Laser alignment of diiodogermane at 1 GW/cm²

Treat diiodogermane (SMILES [I][GeH2][I]) as a rigid rotor with polarizabilities 21.14, 14.33 and 12.41 Å³ along its principal axes of inertia a, b and c (B3LYP/def2-SVPD), in a linearly polarized, nonresonant laser. With no angular momentum about the polarization, a state is a function of the polarization's direction n = (x, y, z) in that frame. In GHz, with L = −i n×∇ on the unit sphere, rounded rotational constants, a coupling of 0.3163 per Å³·GW/cm² and an isotropic shift dropped,

H = 3.98 L_x² + 0.448 L_y² + 0.404 L_z² − 2.76x² − 0.61y².

Ignoring nuclear spin, bound the ground level E, the distance δ to the lowest level that is odd under n → −n, and the alignment ⟨x²⟩. All claims are about this model, not about experiment.

Bounds, including derived ones, are rounded outwards (lower ones down, upper ones up). Percentages come from the printed numbers.

Write X = x², Y = y² and Z = z², so that X + Y + Z = 1. Since ‖(iL_x − w·yz)ψ‖² ≥ 0, L_x² ≥ w(Z − Y) − w²YZ for any real w, and cyclically for the other axes. The choices w = (−0.049, 1.74, −1.69) give

3.98 L_x² ≥ −0.19502(Z − Y) − 0.00955598YZ,
0.448 L_y² ≥ 0.77952(X − Z) − 1.3563648ZX,
0.404 L_z² ≥ −0.68276(Y − X) − 1.1538644XY,

so H ≥ U ≈ −1.2977X − 1.0977Y − 0.9745Z − 0.0096YZ − 1.3564ZX − 1.1539XY. A quadratic on a triangle is lowest at a corner, or at a stationary point of an edge or of the inside. The corners give −1.2977, −1.0977 and −0.9745, and the stationary points −1.4945 at (0.619, 0, 0.381) and −1.4949 at (0.587, 0.413, 0). Hence E ≥ −1.495, where the potential alone gives −2.76.

The table shows what each square is worth, with the other w's optimized again. If the w's add to zero, U is the local energy of the exponential of a quadratic form, as in Barta's method. Slack is the distance to the best upper bound below, −1.3592294841, relative to the zero-point energy 1.40.

choice | bound | slack
all three free | −1.495 | 9.7%
sum zero: (−0.049, 1.74, −1.691) | −1.496 | 9.8%
without 3.98 L_x² | −1.502 | 10%
without 0.448 L_y² | −1.784 | 30%
without 0.404 L_z² | −1.752 | 28%

Here the third free parameter gains almost nothing over Barta's form.

From above, a constant has energy −3.37/3, so E ≤ −1.123, too high by 17% of the zero-point energy. To converge, keep the spherical harmonics of one parity up to degree J (Ritz's upper bound), and among the rest replace the potential by −2.76. That lowers H and leaves only degree J + 2 coupled, while higher degrees lie above 0.404(J + 4)(J + 5) − 2.76.

J (even, odd) | E | odd level | δ | time
0, 1 | [−1.53, −1.12] | [−1.05, −0.92] | [0.07, 0.61] | 9 ms
2, 3 | [−1.3600, −1.3548] | [−1.01736, −1.01667] | [0.3374, 0.3434] | 10 ms
4, 5 | [−1.359231, −1.359217] | [−1.01729110, −1.01729021] | [0.341925, 0.341941] | 10 ms
6, 7 | [−1.3592294930, −1.3592294841] | [−1.0172910472, −1.0172910465] | [0.341938, 0.341939] | 20 ms

This passes the three squares at J = 2. Without the laser δ would be 0.852, so it is now 0.40 of that. E is concave in the coefficient 2.76 of −x², with slope −⟨x²⟩. It is at least −1.343417 at 2.73 and −1.375113 at 2.79, and at most −1.359229 midway. So (−1.343417 + 1.359229)/0.03 ≤ ⟨x²⟩ ≤ (−1.359229 + 1.375113)/0.03, and the a axis of diiodogermane has 0.5270 ≤ ⟨x²⟩ ≤ 0.5295. The last Ritz state has means (0.528, 0.238, 0.234) for (X, Y, Z), uncertified.

Gaps and ratios use the printed bounds unless stated. Intermediate decimals and uncertified values are each rounded from full precision.